Sum-rule bounds on the frontier π polarizability of 2-methylfuran

2-Methylfuran, C₅H₆O, has the SMILES Cc1ccco1, whose order numbers its heavy atoms. Its heavy atoms are held planar, with these (x, y, z) in Å and their images under x → −x: C1 (0, −0.20, 1.91), C2 (0, −0.05, 0.43), C3 (0, 1.03, −0.42), C4 (0, 0.50, −1.75), C5 (0, −0.85, −1.63), O6 (0, −1.21, −0.31), H on C1 (0.88, −0.74, 2.26), H on C1 (0, 0.79, 2.38). The other hydrogens lie on the outer bisectors, with C–H = 1.09 Å. π means odd in x. Ĥ is the Coulomb Hamiltonian of 8 π electrons (36 more are frozen) in 7 orbitals: π₁² π₂² π₃² π₄² of Hartree–Fock (RHF) in cc-pVDZ, and the 3 virtual π combinations closest to the STO-3G space. Its rounded integrals define a finite-basis problem, not the continuum one. Energies are in Eh, with totals counted from E(RHF) = −267.685 Eh. The Fock levels are π₁ −0.634 (48% on O6), π₂ −0.560 (42% on C1), π₃ −0.389 (36% on C4), π₄ −0.303, π₅ 0.253 (33% on C2), π₆ 0.360 (37% on C4) and π₇ 0.656. Percentages are uncertified weights of orbitals on atoms and, below, of vectors in excitations i → a of the RHF determinant (only the largest are listed).

ψ is the lowest of 490 ¹A′ states (in Cs). An excited state n, at ω above it, has strength s = |⟨n|Y|ψ⟩|², where Y sums the electrons' coordinates. Bound α_yy = 2Σs/ω, and likewise α_zz, in atomic units, from the sums m_k = Σsωᵏ, which are expectation values in ψ, and a sharp floor under ω. Bounds are rounded outwards. Widths are taken from the printed bounds; other table entries, intermediate steps and diagnostics use unrounded values.

Y takes ψ into 489 excited ¹A′ states, as 40% π₃ → π₅, 36% π₄ → π₆ and 12% π₂ → π₇. The lowest (40% π₃ → π₅) has ω ≥ Δ = 0.323. Both ψ and Δ come from an untimed diagonalization, and are then verified. The sums are m₀ = 4.09528, m₁ = 2.26331, m₂ = 1.37041 and m₃ = 0.926575. Putting every ω at Δ gives Unsöld's α_yy ≤ 2m₀/Δ = 8.1906/0.323 ≈ 25.4. The mean is a₁ = m₁/m₀ = 0.55266, so by convexity α_yy ≥ 8.1906/0.55266 ≈ 14.8. With the variance b₁² = m₂/m₀ − a₁² ≈ 0.02919, the worst case is a 2×2 matrix with elements a₁, b₁ and a* that has one level at Δ. That needs a* = 0.323 + 0.02919/(0.55266 − 0.323) ≈ 0.4501, so α_yy ≤ 8.1906/(0.55266 − 0.02919/0.4501) ≈ 16.8. From m₃ the true element is a₂ ≈ 0.8625, and 8.1906/(0.55266 − 0.02919/0.8625) ≈ 15.787 is a lower bound again. In general the sums through m_2k fix k Lanczos steps, and α_yy = 2m₀/(a₁ − b₁²/(a₂ − b₂²/…)). As the derivatives of 1/ω alternate in sign, this is too low when cut off after a_k (Gauss), and too high when closed by the a* that puts a pole at Δ (Radau):
k | a_k | b_k | a* | α_yy ≥ | ≤ | width/middle
1 | 0.5527 | 0.1709 | 0.4501 | 14.8 | 16.8 | 13%
2 | 0.8625 | 0.1702 | 0.3932 | 15.787 | 15.884 | 0.61%
3 | 1.221 | 0.5678 | 0.7126 | 15.816 | 15.835 | 0.12%
4 | 1.103 | 0.4235 | 0.7826 | 15.8258 | 15.8295 | 0.023%

The 4 steps take 0.8 ms. At k = 2, Gauss puts the rounded strengths 3.423 at 0.477 and 0.672 at 0.938, and Radau 0.305 at 0.323, 3.264 at 0.505 and 0.526 at 0.980. The uncertified spectrum's main lines are 2.44 at 0.460 (40% π₃ → π₅), 0.789 at 0.533 (31% π₄ → π₆) and 0.451 at 0.940 (75% π₂ → π₇). Radau's pole at Δ gives 12% of its bound, but the real level only 1.1% of α_yy. The upper side has 58% of the unrounded slack. The oscillator strengths sum to 2m₁ = 4.53, against 8 active electrons.

Z takes ψ into 489 excited ¹A′ states, as 51% π₄ → π₅, 16% π₃ → π₆ and 6.6% π₃ → π₅. The lowest (40% π₃ → π₅) has ω ≥ Δ = 0.323. Here m₀ = 3.201, so α_zz ≤ 6.402/0.323 ≈ 19.9, and then:
k | a_k | b_k | a* | α_zz ≥ | ≤ | width/middle
1 | 0.4816 | 0.1326 | 0.4338 | 13.2 | 14.6 | 10%
2 | 0.7512 | 0.2902 | 0.5883 | 13.97 | 14.15 | 1.3%
3 | 1.172 | 0.5200 | 0.7860 | 14.049 | 14.087 | 0.27%

By each table's last row, the difference α_yy − α_zz lies in [1.7388, 1.7805], and its sign is settled at k = 1. At a frequency ν < 0.323, 2/ω becomes 1/(ω − ν) + 1/(ω + ν). At k = 4, the ν² coefficient of α_yy lies in [66.17, 66.56], and α_yy(ν) in:
ν | k = 1 | k = 2 | k = 4
0.097 | [15.2, 17.9] | [16.42, 16.58] | [16.4760, 16.4844]
0.19 | [16.8, 22.3] | [18.55, 19.06] | [18.680, 18.728]
0.29 | [20.4, 56.1] | [24.3, 30.2] | [24.8, 26.0]

Changing C1–C2 from 1.49 Å (moving its two sides rigidly), with new orbitals:
C1–C2 | Δ | m₀ | a₁ | b₁ | α_yy at k = 1 | at k = 4
1.30 Å | 0.321 | 4.114 | 0.5488 | 0.174 | [14.9, 17.1] | [16.0234, 16.0278]
1.60 Å | 0.323 | 4.086 | 0.5540 | 0.170 | [14.7, 16.7] | [15.7504, 15.7538]
1.80 Å | 0.323 | 4.074 | 0.5553 | 0.168 | [14.6, 16.6] | [15.6656, 15.6685]

So α_yy falls at each step from 1.30 Å to 1.80 Å.